# What squares of pair operators can't prove: 6 electrons in 5 orbitals of the molecule C[SiH](C)N

The molecule C₂H₉NSi (SMILES C[SiH](C)N, with its heavy atoms numbered from the left). Bond lengths in Å: Si–C3 1.90; Si–H8 1.47. We keep 6 electrons in 5 localized RHF/6-31G orbitals, and freeze the other 36. Filled in the mean field: 1 = σ(Si–H8), 2 = sp(N), 3 = σ(Si–C3). Empty: 4 = σ*(Si–C3), 5 = σ*(Si–H8). Only the repulsion integrals that round to at least 10 millihartree in size are kept, and the mean field of the others is included in h.

H = Σ h_pq E_pq + ½ Σ (pq|rs) (E_pq E_rs − δ_qr E_ps), where E_pq = a†_p↑ a_q↑ + a†_p↓ a_q↓. It is defined by these rounded integrals, in millihartree, with h_pq = h_qp and (pq|rs) = (qp|rs) = (rs|pq). Any others are zero.
h11 = −2099, h22 = −1938, h33 = −2131, h44 = −1465, h55 = −1458, h12 = −15, h13 = −67, h14 = −61, h15 = −60, h23 = −8, h24 = 19, h25 = 15, h34 = −84, h35 = −43, h45 = −80
(11|11) = 576, (11|22) = 224, (11|33) = 266, (11|44) = 288, (11|55) = 505, (22|22) = 638, (22|33) = 218, (22|44) = 245, (22|55) = 250, (33|33) = 585, (33|44) = 477, (33|55) = 291, (44|44) = 436, (44|55) = 308, (55|55) = 482
(14|14) = 16, (15|15) = 122, (34|34) = 107, (35|35) = 14, (45|45) = 22
(11|12) = −10, (11|15) = −82, (11|25) = 15, (11|34) = 46, (11|35) = 32, (11|45) = 11, (22|15) = 26, (22|24) = −19, (22|25) = −44, (22|34) = 31, (33|14) = 30, (33|15) = 45, (33|34) = −70, (33|35) = −11, (33|45) = 30, (44|14) = 17, (44|15) = 45, (44|34) = −40, (44|45) = 16, (55|15) = −64, (55|25) = 12, (55|34) = 46, (55|35) = 24
(13|15) = 11, (14|45) = 16, (15|34) = 11, (34|35) = 14, (34|45) = −10, (35|45) = 11

Proved bounds are rounded outwards, and gaps and percentages come from the printed numbers. Means, estimates and other approximate numbers below are rounded one at a time, so a list of them can miss its exact total in the last digit, and one that shows as zero may just be small.

A lower bound L on the lowest energy E of 6 electrons is proved by writing H − L as a sum of squares |A|² = A†A, plus terms that vanish for 6 electrons. Suppose that each A is a linear combination of annihilators and products of two annihilators, or is the adjoint of one. These are the D and Q conditions on the two-electron density matrix. How high can L be? It can't exceed the mean of H under any linear rule for taking means that gives 1 the mean 1, those vanishing terms the mean 0, and each such square a nonnegative mean, even if no state has those means. The aim is to build such a rule by hand, with as low an energy as possible, and then to find a square of another type that rules it out.

## How pairs couple

The mean-field determinant Φ = |22200⟩ has the energy −2·2099 − 2·1938 − 2·2131 + 576 + 638 + 585 + 4·224 + 4·266 + 4·218 = −7705. Let P_pp = a_p↓ a_p↑ and P_pq = a_q↓ a_p↑ + a_p↓ a_q↑ remove singlet pairs, and let R_pq = (√2 a_q↑ a_p↑, a_q↓ a_p↑ + a_q↑ a_p↓, √2 a_q↓ a_p↓) remove a triplet pair. Write P12 for P_pq with p = 1 and q = 2, and so on. Each of these operators with p ≠ q is √2 times a normalized one.

H moves a normalized pair from the filled orbitals i, j to the empty orbitals a, b with the amplitude (ia|jb) + (ib|ja) for a singlet and (ia|jb) − (ib|ja) for a triplet, except that each doubly occupied orbital brings a factor 1/√2. Where that factor occurs once, we use 0.7, which keeps the numbers rational and just shrinks that excitation by 1%.

| singlet from | to 44 | to 45 | to 55 |
| --- | --- | --- | --- |
| 11 | 16 | 0 | 122 |
| 12 | 0 | 0 | 0 |
| 13 | 0 | 11 | 0 |
| 22 | 0 | 0 | 0 |
| 23 | 0 | 0 | 0 |
| 33 | 107 | 19.6 | 14 |

| triplet from | to 45 |
| --- | --- |
| 12 | 0 |
| 13 | −11 |
| 23 | 0 |

## A density matrix that no state has

In a real state, each excitation with the amplitude t has to be paid for with a probability t² of being excited. But pair operators can't tell whether several excitations share the same probability. Choose some filled orbitals and as many empty ones, and let Ω be Φ with all the electrons of the first moved into the second. Match the pairs in the first set one-to-one with those in the second, singlets with singlets and triplets with triplets, and let χ be the sum of those pair excitations of Φ, each with the sign that lowers the energy. Then take means with
ρ = (|Φ⟩⟨Φ| + t |χ⟩⟨Φ| + t |Φ⟩⟨χ| + t² |Ω⟩⟨Ω|)/(1 + t²).
With two or more orbitals in each set, this isn't a positive operator. But if A removes two electrons, with the vectors of coefficients x on the chosen filled pairs and y on the chosen empty ones, then |AΦ| ≥ |x|, |AΩ| ≥ |y| and |⟨Aχ|AΦ⟩| ≤ |x||y|. So the mean of |A|² is at least (|x| − t|y|)²/(1 + t²) ≥ 0. The same holds if A adds two, with x and y exchanged, and operators that add or remove one electron don't see χ at all. With v = −⟨χ|H|Φ⟩, which is the sum of the sizes of the matched amplitudes with each triplet counted three times, and Δ for the energy of Ω above Φ, the mean of H lies (2tv − t²Δ)/(1 + t²) below that in Φ. The best t makes this √(Δ²/4 + v²) − Δ/2. Of the choices that empty just one orbital, the table has only the main ones.

| emptied | filled | v for the best matching | Δ | lowering |
| --- | --- | --- | --- | --- |
| 1 | 5 | 122 | 1364 | 10.8 |
| 3 | 4 | 107 | 1347 | 8.4 |
| 12 | 45 | 122 | 3118 | 4.8 |
| 13 | 45 | 122 + 11 + 107 + 3·11 = 273 | 2707 | 27.3 |
| 23 | 45 | 107 | 3239 | 3.5 |

The best choice has Ω = |02022⟩ and
χ = (−P55†P11 − 0.5 P45†P13 − P44†P33 + 0.5 R45†·R13) Φ.
The best t is the unrounded lowering divided by v, so take t = 0.1. The mean of H is then −7705 − 27.53/1.01 ≤ −7732.2, and no proof from these squares can give a higher L.

For comparison, diagonalizing gives E ≈ −7725.2, and solving the semidefinite program shows that the best such proof gives L ≈ −7741.6 (both computed, not proved). So the true correlation energy is about 20.2, these squares allow 36.6, and ρ accounts for 43% of the difference.

## Looking for a square that it makes negative

The flaw in ρ is that one rare event, Ω, supports many excitations at once. An operator that undoes one electron's excitation can see that, because it meets every pair excitation that this electron is part of. So try squares of A + Σ c B, where A is E_ia, or the spin vector S_ia = ½ a_i† σ a_a with σ the Pauli matrices, and each B is an excitation E_bj or S_bj. Here i and j are among the orbitals that Ω empties, and a and b among those that it fills. Leaving out the factor 1/(1 + t²), the mean of |E_ia|² is 2t², from Ω, that of |E_bj|² is 2, from Φ, and that of E_ia†E_bj is t m, where m = ⟨χ|E_ai E_bj|Φ⟩. Different B have no cross terms. The best coefficients are therefore c = −t m/2, and leave (2 − Σ m²/2) t². For spin vectors, with m = ⟨χ|S_ai·S_bj|Φ⟩, each 2 becomes 1.5.

| A | m | lowest mean, divided by t² |
| --- | --- | --- |
| E15 | −2 with E51, −4 with E43 | −8.00 |
| E34 | −4 with E51, −2 with E43 | −8.00 |

The lowest mean is exactly zero for the other choices of A, which are E14, E35, S14, S15, S34 and S35.

So ρ fails the G condition. Take the square |E15 + 0.1 E51 + 0.2 E43|². Its values in Φ, between Φ and χ, and in Ω are 0.1, −1 and 2, so its mean is
(0.1 − 2 t + 2 t²)/(1 + t²) ≈ −0.079.
A square can't have a negative mean in any state, so no state, pure or mixed, has the one- and two-electron density matrices of ρ.

## What such squares add to the proof

A square can raise L only if it is negative under every rule that reaches L, and it stays useful in a tight proof only if it is nearly zero in the true ground state. These can pull apart, so beside each of the most negative ones, up to five in all, try the same operators with the coefficients that make it smallest in the ground state. The last column is the rise in the best L when that one square is allowed too (computed, not proved).

| operator to square | mean with ρ | mean in the ground state | rise in L |
| --- | --- | --- | --- |
| E15 + 0.1 E51 + 0.2 E43 | −0.079 | 0.071 | 0.0 |
| E15 + 0.09 E51 + 0.01 E43 | −0.008 | 0.000 | 7.1 |
| E34 + 0.2 E51 + 0.1 E43 | −0.079 | 0.072 | 0.0 |
| E34 + 0.01 E51 + 0.08 E43 | −0.007 | 0.000 | 5.3 |

## Result

It is proved that squares of pair operators alone can't give a bound above −7732.2 for this Hamiltonian, which is about 7.0 millihartree below the computed E. With all the squares in the last table they would give about −7731.0, and with every square of a one-electron operator (the full G condition) about −7725.5.

# The same method for 6 electrons in 5 orbitals of the molecule C[SiH](C)N with its Si–C3 bond stretched to 2.60 Å

The molecule C₂H₉NSi (SMILES C[SiH](C)N, with its heavy atoms numbered from the left), with its Si–C3 bond stretched from 1.90 to 2.60 Å. Bond lengths in Å: Si–H8 1.47. We keep 6 electrons in 5 localized RHF/6-31G orbitals, and freeze the other 36. Filled in the mean field: 1 = σ(Si–H8), 2 = sp(N), 3 = σ(Si–C3). Empty: 4 = σ*(Si–C3), 5 = σ*(Si–H8). Only the repulsion integrals that round to at least 10 millihartree in size are kept, and the mean field of the others is included in h.

H = Σ h_pq E_pq + ½ Σ (pq|rs) (E_pq E_rs − δ_qr E_ps), where E_pq = a†_p↑ a_q↑ + a†_p↓ a_q↓. It is defined by these rounded integrals, in millihartree, with h_pq = h_qp and (pq|rs) = (qp|rs) = (rs|pq). Any others are zero.
h11 = −2053, h22 = −1902, h33 = −1708, h44 = −1464, h55 = −1400, h12 = −15, h13 = −61, h14 = −40, h15 = −39, h23 = −9, h24 = 16, h25 = 14, h34 = −144, h35 = −54, h45 = −74
(11|11) = 574, (11|22) = 224, (11|33) = 234, (11|44) = 260, (11|55) = 504, (22|22) = 638, (22|33) = 195, (22|44) = 226, (22|55) = 250, (33|33) = 456, (33|44) = 411, (33|55) = 249, (44|44) = 405, (44|55) = 274, (55|55) = 482
(14|14) = 14, (15|15) = 123, (34|34) = 120, (35|35) = 12, (45|45) = 16
(11|12) = −10, (11|14) = −11, (11|15) = −80, (11|25) = 15, (11|34) = 60, (11|35) = 34, (11|45) = 15, (22|15) = 26, (22|24) = −16, (22|25) = −44, (22|34) = 40, (33|13) = 11, (33|14) = 26, (33|15) = 34, (33|34) = −54, (33|45) = 14, (44|14) = 19, (44|15) = 39, (44|34) = −32, (55|15) = −67, (55|25) = 12, (55|34) = 62, (55|35) = 25
(13|15) = 14, (14|15) = 10, (14|45) = 11, (15|34) = 14, (34|35) = 10, (35|45) = 12

A lower bound L on the lowest energy E of 6 electrons is proved by writing H − L as a sum of squares |A|² = A†A, plus terms that vanish for 6 electrons. Suppose that each A is a linear combination of annihilators and products of two annihilators, or is the adjoint of one.

## How pairs couple

The mean-field determinant Φ = |22200⟩ has the energy −2·2053 − 2·1902 − 2·1708 + 574 + 638 + 456 + 4·224 + 4·234 + 4·195 = −7046.

| singlet from | to 44 | to 45 | to 55 |
| --- | --- | --- | --- |
| 11 | 14 | 14 | 123 |
| 12 | 0 | 0 | 0 |
| 13 | 0 | 14 | 0 |
| 22 | 0 | 0 | 0 |
| 23 | 0 | 0 | 0 |
| 33 | 120 | 14 | 12 |

| triplet from | to 45 |
| --- | --- |
| 12 | 0 |
| 13 | −14 |
| 23 | 0 |

## A density matrix that no state has

Of the choices that empty just one orbital, the table has only the main ones.

| emptied | filled | v for the best matching | Δ | lowering |
| --- | --- | --- | --- | --- |
| 1 | 5 | 123 | 1354 | 11.1 |
| 3 | 4 | 120 | 637 | 21.9 |
| 12 | 45 | 123 | 2685 | 5.6 |
| 13 | 45 | 123 + 14 + 120 + 3·14 = 299 | 2007 | 43.6 |
| 23 | 45 | 120 | 2519 | 5.7 |

The best choice has Ω = |02022⟩ and
χ = (−P55†P11 − 0.5 P45†P13 − P44†P33 + 0.5 R45†·R13) Φ.
The best t is the unrounded lowering divided by v, so take t = 0.15. The mean of H is then −7046 − 44.5425/1.0225 ≤ −7089.5, and no proof from these squares can give a higher L.

For comparison, diagonalizing gives E ≈ −7080.9, and solving the semidefinite program shows that the best such proof gives L ≈ −7097.2 (both computed, not proved). So the true correlation energy is about 34.9, these squares allow 51.2, and ρ accounts for 53% of the difference.

## Looking for a square that it makes negative

| A | m | lowest mean, divided by t² |
| --- | --- | --- |
| E15 | −2 with E51, −4 with E43 | −8.00 |
| E34 | −4 with E51, −2 with E43 | −8.00 |

The lowest mean is exactly zero for the other choices of A, which are E14, E35, S14, S15, S34 and S35.

So ρ fails the G condition. Take the square |E15 + 0.15 E51 + 0.3 E43|². Its values in Φ, between Φ and χ, and in Ω are 0.225, −1.5 and 2, so its mean is
(0.225 − 3 t + 2 t²)/(1 + t²) ≈ −0.18.
A square can't have a negative mean in any state, so no state, pure or mixed, has the one- and two-electron density matrices of ρ.

## What such squares add to the proof

The last column is the rise in the best L when that one square is allowed too (computed, not proved).

| operator to square | mean with ρ | mean in the ground state | rise in L |
| --- | --- | --- | --- |
| E15 + 0.15 E51 + 0.3 E43 | −0.176 | 0.165 | 0.2 |
| E15 + 0.09 E51 + 0.01 E43 | −0.004 | 0.000 | 5.1 |
| E34 + 0.3 E51 + 0.15 E43 | −0.176 | 0.167 | 0.1 |
| E34 + 0.01 E51 + 0.19 E43 | −0.008 | 0.001 | 4.9 |

## Result

It is proved that squares of pair operators alone can't give a bound above −7089.5 for this Hamiltonian, which is about 8.6 millihartree below the computed E. With all the squares in the last table they would give about −7089.4, and with every square of a one-electron operator (the full G condition) about −7081.3.

# The same method for 8 electrons in 6 orbitals of the molecule CCC(F)Cl

The molecule C₃H₆ClF (SMILES CCC(F)Cl, with its heavy atoms numbered from the left). Bond lengths in Å: C2–C3 1.52; C2–H10 1.09. We keep 8 electrons in 6 localized RHF/6-31G* orbitals, and freeze the other 42. Filled in the mean field: 1 = sp(F), 2 = σ(C2–C3), 3 = σ(C2–H10), 4 = p(F). Empty: 5 = σ*(C2–C3), 6 = σ*(C2–H10). Only the repulsion integrals that round to at least 20 millihartree in size are kept, and the mean field of the others is included in h.

H = Σ h_pq E_pq + ½ Σ (pq|rs) (E_pq E_rs − δ_qr E_ps), where E_pq = a†_p↑ a_q↑ + a†_p↓ a_q↓. It is defined by these rounded integrals, in units of 10 millihartree, with h_pq = h_qp and (pq|rs) = (qp|rs) = (rs|pq). Any others are zero.
h11 = −471, h22 = −343, h33 = −298, h44 = −411, h55 = −248, h66 = −209, h23 = −15, h24 = 6, h26 = −5, h34 = 1, h35 = −6, h36 = −18, h45 = 12
(11|11) = 100, (11|22) = 27, (11|33) = 20, (11|44) = 84, (11|55) = 27, (11|66) = 19, (22|22) = 72, (22|33) = 40, (22|44) = 30, (22|55) = 64, (22|66) = 41, (33|33) = 69, (33|44) = 21, (33|55) = 42, (33|66) = 64, (44|44) = 89, (44|55) = 30, (44|66) = 21, (55|55) = 62, (55|66) = 43, (66|66) = 64
(14|14) = 14, (23|23) = 2, (25|25) = 15, (26|26) = 2, (35|35) = 2, (36|36) = 16, (56|56) = 2
(11|25) = −4, (11|45) = −5, (22|23) = 2, (22|25) = −2, (22|35) = 3, (22|36) = 9, (22|45) = 2, (33|23) = 2, (33|25) = 9, (33|26) = 3, (44|25) = −4, (44|45) = −5, (55|35) = 2, (55|36) = 10, (55|45) = 2, (66|25) = 10, (66|26) = 2
(25|36) = 4, (26|56) = 2, (35|56) = 2

A lower bound L on the lowest energy E of 8 electrons is proved by writing H − L as a sum of squares |A|² = A†A, plus terms that vanish for 8 electrons. Suppose that each A is a linear combination of annihilators and products of two annihilators, or is the adjoint of one.

## How pairs couple

The mean-field determinant Φ = |222200⟩ has the energy −2·471 − 2·343 − 2·298 − 2·411 + 100 + 72 + 69 + 89 + 4·27 + 4·20 + 4·84 + 4·40 + 4·30 + 4·21 − 2·14 − 2·2 = −1860.

| singlet from | to 55 | to 56 | to 66 |
| --- | --- | --- | --- |
| 11 | 0 | 0 | 0 |
| 12 | 0 | 0 | 0 |
| 13 | 0 | 0 | 0 |
| 14 | 0 | 0 | 0 |
| 22 | 15 | 0 | 2 |
| 23 | 0 | 4 | 0 |
| 24 | 0 | 0 | 0 |
| 33 | 2 | 0 | 16 |
| 34 | 0 | 0 | 0 |
| 44 | 0 | 0 | 0 |

| triplet from | to 56 |
| --- | --- |
| 12 | 0 |
| 13 | 0 |
| 14 | 0 |
| 23 | 4 |
| 24 | 0 |
| 34 | 0 |

## A density matrix that no state has

Of the choices that empty just one orbital, the table has only the main ones.

| emptied | filled | v for the best matching | Δ | lowering |
| --- | --- | --- | --- | --- |
| 2 | 5 | 15 | 188 | 1.19 |
| 3 | 6 | 16 | 173 | 1.47 |
| 12 | 56 | 15 | 656 | 0.34 |
| 13 | 56 | 16 | 603 | 0.42 |
| 14 | 56 | 0 | 1029 | 0.00 |
| 23 | 56 | 15 + 4 + 16 + 3·4 = 47 | 361 | 6.02 |
| 24 | 56 | 15 | 523 | 0.43 |
| 34 | 56 | 16 | 462 | 0.55 |

The best choice has Ω = |200222⟩ and
χ = (−P55†P22 − 0.5 P56†P23 − P66†P33 − 0.5 R56†·R23) Φ.
The best t is the unrounded lowering divided by v, so take t = 0.13. The mean of H is then −1860 − 6.1191/1.0169 ≤ −1866.01, and no proof from these squares can give a higher L.

For comparison, diagonalizing gives E ≈ −1862.96, and solving the semidefinite program shows that the best such proof gives L ≈ −1866.59 (both computed, not proved). So the true correlation energy is about 2.96, these squares allow 6.59, and ρ accounts for 84% of the difference.

## Looking for a square that it makes negative

| A | m | lowest mean, divided by t² |
| --- | --- | --- |
| E25 | −2 with E52, −4 with E63 | −8.00 |
| E36 | −4 with E52, −2 with E63 | −8.00 |

The lowest mean is exactly zero for the other choices of A, which are E26, E35, S25, S26, S35 and S36.

So ρ fails the G condition. Take the square |E25 + 0.13 E52 + 0.26 E63|². Its values in Φ, between Φ and χ, and in Ω are 0.169, −1.3 and 2, so its mean is
(0.169 − 2.6 t + 2 t²)/(1 + t²) ≈ −0.13.
A square can't have a negative mean in any state, so no state, pure or mixed, has the one- and two-electron density matrices of ρ.

## What such squares add to the proof

The last column is the rise in the best L when that one square is allowed too (computed, not proved).

| operator to square | mean with ρ | mean in the ground state | rise in L |
| --- | --- | --- | --- |
| E25 + 0.13 E52 + 0.26 E63 | −0.133 | 0.109 | 0.26 |
| E25 + 0.08 E52 + 0.03 E63 | −0.024 | 0.000 | 1.22 |
| E36 + 0.26 E52 + 0.13 E63 | −0.133 | 0.107 | 0.26 |
| E36 + 0.03 E52 + 0.09 E63 | −0.026 | 0.000 | 1.40 |

## Result

It is proved that squares of pair operators alone can't give a bound above −1866.01 for this Hamiltonian, which is about 31 millihartree below the computed E. With all the squares in the last table they would give about −1864.08, and with every square of a one-electron operator (the full G condition) about −1863.02.

# The same method for 6 electrons in 6 orbitals of the molecule B=CN

The molecule CH₄BN (SMILES B=CN). Bond lengths in Å: B–C 1.39; C–N 1.42. We keep 6 electrons in 6 delocalized RHF/def2-SVP orbitals, named by their main parts, and freeze the other 16. Filled in the mean field: 1 = σ(C–N), 2 = sp(N) − π(B–C), 3 = sp(N) + π(B–C). Empty: 4 = p(B), 5 = π*(B–C), 6 = σ*(C–N). Only the repulsion integrals that round to at least 20 millihartree in size are kept, and the mean field of the others is included in h.

H = Σ h_pq E_pq + ½ Σ (pq|rs) (E_pq E_rs − δ_qr E_ps), where E_pq = a†_p↑ a_q↑ + a†_p↓ a_q↓. It is defined by these rounded integrals, in units of 5 millihartree, with h_pq = h_qp and (pq|rs) = (qp|rs) = (rs|pq). Any others are zero.
h11 = −673, h22 = −521, h33 = −396, h44 = −303, h55 = −347, h66 = −443, h12 = −4, h13 = −2, h14 = −26, h15 = −4, h16 = 28, h23 = −41, h25 = −13, h26 = 4, h35 = 80, h36 = 8, h46 = 49
(11|11) = 152, (11|22) = 106, (11|33) = 73, (11|44) = 53, (11|55) = 76, (11|66) = 135, (22|22) = 107, (22|33) = 68, (22|44) = 47, (22|55) = 63, (22|66) = 100, (33|33) = 74, (33|44) = 67, (33|55) = 77, (33|66) = 76, (44|44) = 94, (44|55) = 74, (44|66) = 58, (55|55) = 89, (55|66) = 82, (66|66) = 133
(12|12) = 12, (16|16) = 31, (23|23) = 18, (25|25) = 8, (26|26) = 7, (35|35) = 20, (46|46) = 5, (56|56) = 5
(11|14) = 11, (11|16) = −10, (11|23) = 12, (11|25) = 4, (11|26) = −4, (11|35) = −24, (11|36) = −4, (11|46) = −16, (22|12) = 4, (22|13) = 4, (22|14) = 8, (22|16) = −14, (22|23) = 21, (22|35) = −18, (22|46) = −12, (33|16) = 5, (33|23) = −5, (33|35) = −4, (44|14) = −4, (44|16) = 5, (44|23) = −10, (44|35) = 12, (44|46) = 9, (55|12) = −4, (55|16) = 13, (55|23) = −12, (55|25) = 8, (55|26) = −5, (55|35) = −4, (66|12) = −5, (66|14) = 8, (66|23) = 7, (66|25) = 7, (66|26) = −4, (66|35) = −24, (66|46) = −14
(12|16) = −5, (12|23) = 6, (12|25) = −4, (12|56) = 4, (13|16) = −4, (14|16) = −6, (14|23) = 4, (16|23) = −15, (16|25) = 10, (16|26) = −6, (16|46) = 5, (23|25) = −8, (23|26) = 4, (23|35) = −4, (23|46) = −5, (25|35) = −7, (35|46) = 7

A lower bound L on the lowest energy E of 6 electrons is proved by writing H − L as a sum of squares |A|² = A†A, plus terms that vanish for 6 electrons. Suppose that each A is a linear combination of annihilators and products of two annihilators, or is the adjoint of one.

## How pairs couple

The mean-field determinant Φ = |222000⟩ has the energy −2·673 − 2·521 − 2·396 + 152 + 107 + 74 + 4·106 + 4·73 + 4·68 − 2·12 − 2·18 = −1919.

| singlet from | to 44 | to 45 | to 46 | to 55 | to 56 | to 66 |
| --- | --- | --- | --- | --- | --- | --- |
| 11 | 0 | 0 | −8.4 | 0 | 0 | 31 |
| 12 | 0 | 0 | 0 | 0 | 10 | −8.4 |
| 13 | 0 | 0 | 0 | 0 | 0 | 0 |
| 22 | 0 | 0 | 0 | 8 | 0 | 7 |
| 23 | 0 | 0 | 0 | −9.8 | 0 | 0 |
| 33 | 0 | 0 | 0 | 20 | 0 | 0 |

| triplet from | to 45 | to 46 | to 56 |
| --- | --- | --- | --- |
| 12 | 0 | 0 | −10 |
| 13 | 0 | 0 | 0 |
| 23 | 0 | 0 | 0 |

## A density matrix that no state has

Of the choices that empty just one orbital, the table has only the main ones.

| emptied | filled | v for the best matching | Δ | lowering |
| --- | --- | --- | --- | --- |
| 1 | 6 | 31 | 439 | 2.18 |
| 3 | 5 | 20 | 125 | 3.12 |
| 12 | 45 | 8 | 916 | 0.07 |
| 12 | 46 | 31 | 730 | 1.31 |
| 12 | 56 | 31 + 10 + 8 + 3·10 = 79 | 733 | 8.42 |
| 13 | 45 | 20 | 587 | 0.68 |
| 13 | 46 | 31 | 515 | 1.86 |
| 13 | 56 | 31 + 20 = 51 | 566 | 4.56 |
| 23 | 45 | 20 | 420 | 0.95 |
| 23 | 46 | 7 | 372 | 0.13 |
| 23 | 56 | 7 + 20 = 27 | 467 | 1.56 |
| 123 | 456 | 31 + 10 + 20 + 3·10 = 91 | 885 | 9.26 |

The best choice has Ω = |000222⟩ and
χ = (−P66†P11 − 0.5 P56†P12 − P55†P33 + 0.5 R56†·R12) Φ.
The best t is the unrounded lowering divided by v, so take t = 0.1. The mean of H is then −1919 − 9.35/1.01 ≤ −1928.25, and no proof from these squares can give a higher L.

For comparison, diagonalizing gives E ≈ −1927.05, and solving the semidefinite program shows that the best such proof gives L ≈ −1951.46 (both computed, not proved). So the true correlation energy is about 8.05, these squares allow 32.46, and ρ accounts for 4.9% of the difference.

## Looking for a square that it makes negative

| A | m | lowest mean, divided by t² |
| --- | --- | --- |
| E14 | none | 2.00 |
| E16 | −2 with E61, −4 with E52 | −8.00 |
| E24 | none | 2.00 |
| E25 | −4 with E61 | −6.00 |
| E34 | none | 2.00 |
| E36 | none | 2.00 |
| S14 | none | 1.50 |
| S24 | none | 1.50 |
| S25 | none | 1.50 |
| S34 | none | 1.50 |
| S36 | none | 1.50 |

The lowest mean is exactly zero for the other choices of A, which are E15, E26, E35, S15, S16, S26 and S35.

So ρ fails the G condition. Take the square |E16 + 0.1 E61 + 0.2 E52|². Its values in Φ, between Φ and χ, and in Ω are 0.1, −1 and 2, so its mean is
(0.1 − 2 t + 2 t²)/(1 + t²) ≈ −0.079.
A square can't have a negative mean in any state, so no state, pure or mixed, has the one- and two-electron density matrices of ρ.

## What such squares add to the proof

The last column is the rise in the best L when that one square is allowed too (computed, not proved).

| operator to square | mean with ρ | mean in the ground state | rise in L |
| --- | --- | --- | --- |
| E16 + 0.1 E61 + 0.2 E52 | −0.079 | 0.045 | 0.00 |
| E16 + 0.07 E61 + 0.05 E52 | −0.033 | 0.002 | 0.00 |
| E25 + 0.2 E61 | −0.059 | 0.051 | 0.00 |
| E25 + 0.05 E61 | −0.015 | 0.008 | 0.00 |

To these digits, none of these squares raises L by itself.

## Result

It is proved that squares of pair operators alone can't give a bound above −1928.25 for this Hamiltonian, which is about 6.0 millihartree below the computed E. With all the squares in the last table they would give about −1951.46, and with every square of a one-electron operator (the full G condition) about −1927.49.